Lattice gas on the square-kagome lattice, with V₁, V₂, V₃, V₆, ε_A and ε_B

The infinite square-kagome lattice has sites (−1,−1), (1,−1), (−1,1), (1,1) of type A and (3,0), (0,3) of type B, repeated with periods (6,0) and (0,6), with metric R² = x² + y². Each site has an occupation n = 0 or 1, and H = Σ V nᵢnⱼ, counting each pair once, with couplings labelled by symmetry class. A particle also costs ε_A on type A and ε_B on type B.

class | R² | example | pairs per site
1 | 4 | (−1,1) to (1,1), A–A | 2/3
2 | 5 | (1,1) to (3,0), A–B | 4/3
3 | 8 | (−1,−1) to (1,1), A–A | 1/3
6 | 18 | (3,0) to (0,3), B–B | 2/3

Bound the least energy per site E₀ at each density θ from 0 to 1, for (V₁, V₂, V₃, V₆, ε_A, ε_B) = (12, 9, 6, 2, 5, 0), (12, 10, 2, 1, 0, 0), (4, 1, 1, 1, 0, 4) and (8, 2, 1, 2, 0, 6).

With spatial averages θ = ⟨n⟩ and P = ⟨nᵢnⱼ⟩, the energy per site is E = (2/3)V₁P₁ + (4/3)V₂P₂ + (1/3)V₃P₃ + (2/3)V₆P₆ + (2/3)ε_A θ_A + (1/3)ε_B θ_B. An inequality that holds in every state of a small cluster can be averaged over all the cluster's symmetry images. That makes it a linear constraint on these moments in any configuration, periodic or not. Below, a, b, c, … are the values on a cluster's sites, in order, and brackets give the classes of their pairs. Coexisting domains of two structures attain the chord between their points (θ, E). Kanamori's method proves a chord to be E₀ by writing E minus the chord as a sum of nonnegative terms. Overall θ = (2θ_A + θ_B)/3.

For (12, 9, 6, 2, 5, 0), E = (10/3)θ_A + 8P₁ + 12P₂ + 2P₃ + (4/3)P₆. A search of periodic cells suggests these structures, with moments (θ_A, θ_B, P₁, P₂, P₃, P₆):
I: the empty lattice; (0, 0, 0, 0, 0, 0); θ = 0, E = 0
II: particles only where x ≡ 0 mod 2 (6-site cell); (0, 1/2, 0, 0, 0, 0); θ = 1/6, E = 0
III: particles only where x + y ≡ 2, 4, 9 mod 12 (12-site cell); (1/4, 1/2, 0, 0, 0, 1/4); θ = 1/3, E = 7/6
IV: particles only at (0,−3), (1,−1), (−3,0), (5,1), (0,3), with periods (6,6), (6,−6) (12-site cell); (1/4, 3/4, 0, 1/8, 0, 1/2); θ = 5/12, E = 3
V: vacancies only at (1,−1), (−3,0), (1,1), (5,1), (−1,5), with periods (6,6), (6,−6) (12-site cell); (1/2, 3/4, 1/4, 1/4, 0, 1/2); θ = 7/12, E = 22/3
VI: vacancies only where x − y ≡ 1, 2 mod 3 (6-site cell); (1/2, 1, 0, 1/2, 1/2, 1); θ = 2/3, E = 10
VII: vacancies only where x + y ≡ 2 mod 3 (6-site cell); (3/4, 1, 1/2, 3/4, 1/2, 1); θ = 5/6, E = 107/6
VIII: the full lattice; (1, 1, 1, 1, 1, 1); θ = 1, E = 80/3

Chord I–II is exact, as E = (10/3)θ_A + 8P₁ + 12P₂ + 2P₃ + (4/3)P₆ ≥ 0.
On the triangle a (3,0), b (1,1), c (0,3) [types BAB; ab, bc in class 2; ac in 6], the integer N = a+b+c has ⟨N⟩ = θ_A + 2θ_B and ⟨N²⟩ = θ_A + 2θ_B + 4P₂ + 2P₆, so (N−1)(N−2) ≥ 0 gives L₁ = 1 − θ_A − 2θ_B + 2P₂ + P₆ ≥ 0.
On the 6-site cluster a (−1,−1), b (1,−1), c (3,0), d (−1,1), e (1,1), f (0,3) [types AABAAB; ab, ad, be, de in 1; bc, ce, df, ef in 2; ae, bd in 3; ac, af, bf, cd in a further class 5, with R² = 17; cf in 6], N = b+2c+d+2e+2f−a has ⟨N⟩ = 3θ_A + 4θ_B and ⟨N²⟩ = 7θ_A + 8θ_B + 4P₁ + 24P₂ − 2P₃ + 8P₆, so (N−2)(N−3) ≥ 0 gives L₂ = 3 − 4θ_A − 6θ_B + 2P₁ + 12P₂ − P₃ + 4P₆ ≥ 0.
Chord II–III is exact, as E − (7θ − 7/6) = (2/3)L₁ + (1/6)L₂ + (23/3)P₁ + (26/3)P₂ + (13/6)P₃ ≥ 0.
On (1,−1), (3,0), (1,1) [types ABA; ac in 1; ab, bc in 2], (a+b+c−1)(a+b+c−2) ≥ 0 gives L₃ = 1 − 2θ_A − θ_B + P₁ + 2P₂ ≥ 0.
On the square a (−1,−1), b (1,−1), c (−1,1), d (1,1) [types AAAA; ab, ac, bd, cd in 1; ad, bc in 3], N = a+b+c+d has ⟨N⟩ = 4θ_A and ⟨N²⟩ = 4θ_A + 8P₁ + 4P₃, so (N−1)(N−2) ≥ 0 gives L₄ = 1 − 4θ_A + 4P₁ + 2P₃ ≥ 0.
Chord III–IV is exact, as E − (22θ − 37/6) = (4/3)L₁ + (14/3)L₃ + (1/6)L₄ + (8/3)P₁ + (5/3)P₃ ≥ 0.
On (3,0), (0,3) [types BB; in class 6], L₅ = ⟨(1−a)(1−b)⟩ = 1 − 2θ_B + P₆ ≥ 0.
Chord IV–V is exact, as E − (26θ − 47/6) = 6L₃ + (1/2)L₄ + (4/3)L₅ + P₃ ≥ 0.
On (3,0), (1,1) [types BA; in class 2], L₆ = ⟨(1−a)(1−b)⟩ = 1 − θ_A − θ_B + P₂ ≥ 0.
On the sites of L₄, N = a+b+c+d has ⟨N⟩ = 4θ_A and ⟨N²⟩ = 4θ_A + 8P₁ + 4P₃, so (N−2)(N−3) ≥ 0 gives L₇ = 3 − 8θ_A + 4P₁ + 2P₃ ≥ 0.
Chord V–VI is exact, as E − (32θ − 34/3) = 4L₃ + (1/2)L₄ + (4/3)L₅ + 4L₆ + (1/2)L₇ ≥ 0.
On (−1,1), (1,1) [types AA; in class 1], L₈ = ⟨(1−a)(1−b)⟩ = 1 − 2θ_A + P₁ ≥ 0.
Chord VI–VII is exact, as E − (47θ − 64/3) = (4/3)L₅ + 12L₆ + L₇ + 4L₈ + (1 − θ_B) ≥ 0.
On (−1,−1), (1,1) [types AA; in class 3], L₉ = ⟨(1−a)(1−b)⟩ = 1 − 2θ_A + P₃ ≥ 0.
Chord VII–VIII is exact, as E − (53θ − 79/3) = (4/3)L₅ + 12L₆ + 8L₈ + 2L₉ + 3(1 − θ_B) ≥ 0.

So at chemical potential μ the ground state has θ = 1/6 for 0 < μ < 7, θ = 1/3 for 7 < μ < 22, θ = 5/12 for 22 < μ < 26, θ = 7/12 for 26 < μ < 32, θ = 2/3 for 32 < μ < 47 and θ = 5/6 for 47 < μ < 53. A linear program at fixed θ also bounds E₀, starting from the range that the one-site moments leave each term alone (Fréchet's inequalities). The table gives its bound at the θ of II, III, IV, V, VI and VII as larger clusters are admitted, and the worst gap there, relative to the 70/27 by which VI beats a random arrangement with the same θ, which has E = 340/27.

θ | 1/6 | 1/3 | 5/12 | 7/12 | 2/3 | 5/6 | gap
each term alone (Fréchet) | 0 | 5/6 | 5/4 | 16/3 | 9 | 107/6 | 77%
plus L on ≤ 3 sites | 0 | 10/9 | 26/9 | 41/6 | 9 | 107/6 | 39%
plus L on ≤ 4 sites | 0 | 7/6 | 3 | 22/3 | 10 | 107/6 | 0
plus L on ≤ 6 sites | 0 | 7/6 | 3 | 22/3 | 10 | 107/6 | 0

For (12, 10, 2, 1, 0, 0), E = 8P₁ + (40/3)P₂ + (2/3)P₃ + (2/3)P₆. The candidates are:
I: θ = 0, E = 0
IX: particles only at (0,−3), (1,1), (−1,5), with periods (6,6), (6,−6) (12-site cell); (1/4, 1/4, 0, 0, 0, 0); θ = 1/4, E = 0
III: θ = 1/3, E = 1/6
X: particles only where 2x + y ≡ 0, 1, 5 mod 6 (6-site cell); (1/2, 1/2, 0, 1/4, 1/2, 0); θ = 1/2, E = 11/3
VI: θ = 2/3, E = 23/3
VII: θ = 5/6, E = 15
VIII: θ = 1, E = 68/3

Chord I–IX is exact, as E = 8P₁ + (40/3)P₂ + (2/3)P₃ + (2/3)P₆ ≥ 0.
On (0,−3), (−3,0), (1,1) [types BBA; ac, bc in 5; ab in 6], (a+b−c)(a+b−c−1) ≥ 0 gives θ_A + P₆ − 2P₅ ≥ 0. On a (1,−1), b (3,0), c (−1,1), d (1,1), e (0,3) [types ABAAB; ad, cd in 1; ab, bd, ce, de in 2; ac in 3; ae, bc in 5; be in 6], N = a+b+c+d+e has ⟨N⟩ = 3θ_A + 2θ_B and ⟨N²⟩ = 3θ_A + 2θ_B + 4P₁ + 8P₂ + 2P₃ + 2P₆ + 4P₅, so (N−1)(N−2) ≥ 0 gives 1 − 3θ_A − 2θ_B + 2P₁ + 4P₂ + P₃ + P₆ + 2P₅ ≥ 0. Adding these two cancels P₅ and leaves L₁₀ = 1 − 2θ_A − 2θ_B + 2P₁ + 4P₂ + P₃ + 2P₆ ≥ 0.
Chord IX–III is exact, as E − (2θ − 1/2) = (1/6)L₄ + (1/3)L₁₀ + (20/3)P₁ + 12P₂ ≥ 0.
On the sites of L₂, N = b+2c+d+3e+2f−a has ⟨N⟩ = 4θ_A + 4θ_B and ⟨N²⟩ = 12θ_A + 8θ_B + 8P₁ + 32P₂ − 4P₃ + 8P₆, so (N−3)(N−4) ≥ 0 gives L₁₁ = 3 − 4θ_A − 5θ_B + 2P₁ + 8P₂ − P₃ + 2P₆ ≥ 0.
Chord III–X is exact, as E − (21θ − 41/6) = (16/3)L₃ + (1/2)L₄ + (1/3)L₁₁ ≥ 0.
Chord X–VI is exact, as E − (24θ − 25/3) = (20/3)L₃ + (2/3)L₅ + (1/3)L₇ ≥ 0.
Chord VI–VII is exact, as E − (44θ − 65/3) = (2/3)L₅ + (40/3)L₆ + (1/3)L₇ + (20/3)L₈ ≥ 0.
Chord VII–VIII is exact, as E − (46θ − 70/3) = (2/3)L₅ + (40/3)L₆ + 8L₈ + (2/3)L₉ + (2/3)(1 − θ_B) ≥ 0.
So θ = 1/4 for 0 < μ < 2, θ = 1/3 for 2 < μ < 21, θ = 1/2 for 21 < μ < 24, θ = 2/3 for 24 < μ < 44 and θ = 5/6 for 44 < μ < 46. At θ = 2/3 the linear program's bound, with Fréchet's inequalities always kept, drops from 23/3 to 15/2 without L₇. No other single L matters there.

For (4, 1, 1, 1, 0, 4), E = (4/3)θ_B + (8/3)P₁ + (4/3)P₂ + (1/3)P₃ + (2/3)P₆. The candidates are:
I: θ = 0, E = 0
XI: particles only where x − y ≡ 2 mod 3 (6-site cell); (1/4, 0, 0, 0, 0, 0); θ = 1/6, E = 0
XII: particles only where x − y ≡ 1, 2 mod 3 (6-site cell); (1/2, 0, 0, 0, 1/2, 0); θ = 1/3, E = 1/6
X: θ = 1/2, E = 7/6
XIII: vacancies only where x − y ≡ 2, 4, 9 mod 12 (12-site cell); (3/4, 1/2, 1/2, 1/4, 1/2, 1/4); θ = 2/3, E = 8/3
XIV: vacancies only where y ≡ 0 mod 2 (6-site cell); (1, 1/2, 1, 1/2, 1, 0); θ = 5/6, E = 13/3
VIII: θ = 1, E = 19/3

Chord I–XI is exact, as E = (4/3)θ_B + (8/3)P₁ + (4/3)P₂ + (1/3)P₃ + (2/3)P₆ ≥ 0.
Chord XI–XII is exact, as E − (θ − 1/6) = (1/6)L₄ + θ_B + 2P₁ + (4/3)P₂ + (2/3)P₆ ≥ 0.
Chord XII–X is exact, as E − (6θ − 11/6) = (2/3)L₃ + (1/6)L₇ + (2/3)L₈ + (2/3)P₁ + (2/3)P₆ ≥ 0.
On (0,−3), (−3,0), (1,1) [types BBA; ac, bc in 5; ab in 6], (a+b−c)(a+b−c−1) ≥ 0 gives θ_A + P₆ − 2P₅ ≥ 0. On a (3,0), b (−1,1), c (1,1), d (0,3) [types BAAB; bc in 1; ac, bd, cd in 2; ab in 5; ad in 6], N = a+b+c+d has ⟨N⟩ = 2θ_A + 2θ_B and ⟨N²⟩ = 2θ_A + 2θ_B + 2P₁ + 6P₂ + 2P₆ + 2P₅, so (N−2)(N−3) ≥ 0 gives 3 − 4θ_A − 4θ_B + P₁ + 3P₂ + P₆ + P₅ ≥ 0. Adding these two with weights 1 and 2 cancels P₅ and leaves L₁₂ = 6 − 7θ_A − 8θ_B + 2P₁ + 6P₂ + 3P₆ ≥ 0.
Chord X–XIII is exact, as E − (9θ − 10/3) = (1/6)L₁ + (1/6)L₇ + (5/3)L₈ + (1/6)L₁₂ ≥ 0.
On (0,−3), (−3,0), (1,1) [types BBA; ac, bc in 5; ab in 6], (a+b−c)(a+b−c−1) ≥ 0 gives θ_A + P₆ − 2P₅ ≥ 0. On a (1,−1), b (3,0), c (−1,1), d (1,1), e (0,3) [types ABAAB; ad, cd in 1; ab, bd, ce, de in 2; ac in 3; ae, bc in 5; be in 6], N = a+b+c+d+e has ⟨N⟩ = 3θ_A + 2θ_B and ⟨N²⟩ = 3θ_A + 2θ_B + 4P₁ + 8P₂ + 2P₃ + 2P₆ + 4P₅, so (N−3)(N−4) ≥ 0 gives 6 − 9θ_A − 6θ_B + 2P₁ + 4P₂ + P₃ + P₆ + 2P₅ ≥ 0. Adding these two cancels P₅ and leaves L₁₃ = 6 − 8θ_A − 6θ_B + 2P₁ + 4P₂ + P₃ + 2P₆ ≥ 0.
Chord XIII–XIV is exact, as E − (10θ − 4) = 2L₈ + (1/3)L₁₃ ≥ 0.
Chord XIV–VIII is exact, as E − (12θ − 17/3) = (2/3)L₅ + (4/3)L₆ + (8/3)L₈ + (1/3)L₉ + (2/3)(1 − θ_A) ≥ 0.
So θ = 1/6 for 0 < μ < 1, θ = 1/3 for 1 < μ < 6, θ = 1/2 for 6 < μ < 9, θ = 2/3 for 9 < μ < 10 and θ = 5/6 for 10 < μ < 12.

For (8, 2, 1, 2, 0, 6), E = 2θ_B + (16/3)P₁ + (8/3)P₂ + (1/3)P₃ + (4/3)P₆. The candidates are:
I: θ = 0, E = 0
XI: θ = 1/6, E = 0
XII: θ = 1/3, E = 1/6
X: θ = 1/2, E = 11/6
XV: vacancies only at (0,−3), (−1,1), (−1,5), with periods (6,6), (6,−6) (12-site cell); (3/4, 3/4, 1/2, 1/2, 1/2, 1/2); θ = 3/4, E = 19/3
XIV: θ = 5/6, E = 8
VIII: θ = 1, E = 35/3

Chord I–XI is exact, as E = 2θ_B + (16/3)P₁ + (8/3)P₂ + (1/3)P₃ + (4/3)P₆ ≥ 0.
Chord XI–XII is exact, as E − (θ − 1/6) = (1/6)L₄ + (5/3)θ_B + (14/3)P₁ + (8/3)P₂ + (4/3)P₆ ≥ 0.
Chord XII–X is exact, as E − (10θ − 19/6) = (4/3)L₃ + (1/6)L₇ + (4/3)L₈ + 2P₁ + (4/3)P₆ ≥ 0.
On a (0,−3), b (−1,−1), c (1,−1), d (−3,0), e (3,0), f (−1,1), g (1,1), k (0,3) [types BAABBAAB], add these lines, whose means follow the arrows:
  −3(b + c + f + g) → −12θ_A
  −3(a + d + e + k) → −12θ_B
  bc + bf + cg + fg → 4P₁
  ab + ac + bd + ce + df + eg + fk + gk → 8P₂
  ad + ae + dk + ek → 4P₆
Over 2⁸ states the least sum is −10, so L₁₄ = 5 − 6θ_A − 6θ_B + 2P₁ + 4P₂ + 2P₆ ≥ 0.
Chord X–XV is exact, as E − (18θ − 43/6) = (1/6)L₇ + (10/3)L₈ + (2/3)L₁₄ ≥ 0.
Chord XV–XIV is exact, as E − (20θ − 26/3) = (2/3)L₅ + (4/3)L₆ + (14/3)L₈ + (1/3)L₉ + (1/3)L₁₄ ≥ 0.
Chord XIV–VIII is exact, as E − (22θ − 31/3) = (4/3)L₅ + (8/3)L₆ + (16/3)L₈ + (1/3)L₉ + (2/3)(1 − θ_A) ≥ 0.
So θ = 1/6 for 0 < μ < 1, θ = 1/3 for 1 < μ < 10, θ = 1/2 for 10 < μ < 18, θ = 3/4 for 18 < μ < 20 and θ = 5/6 for 20 < μ < 22.

The searches whose results were kept took 0.6 s.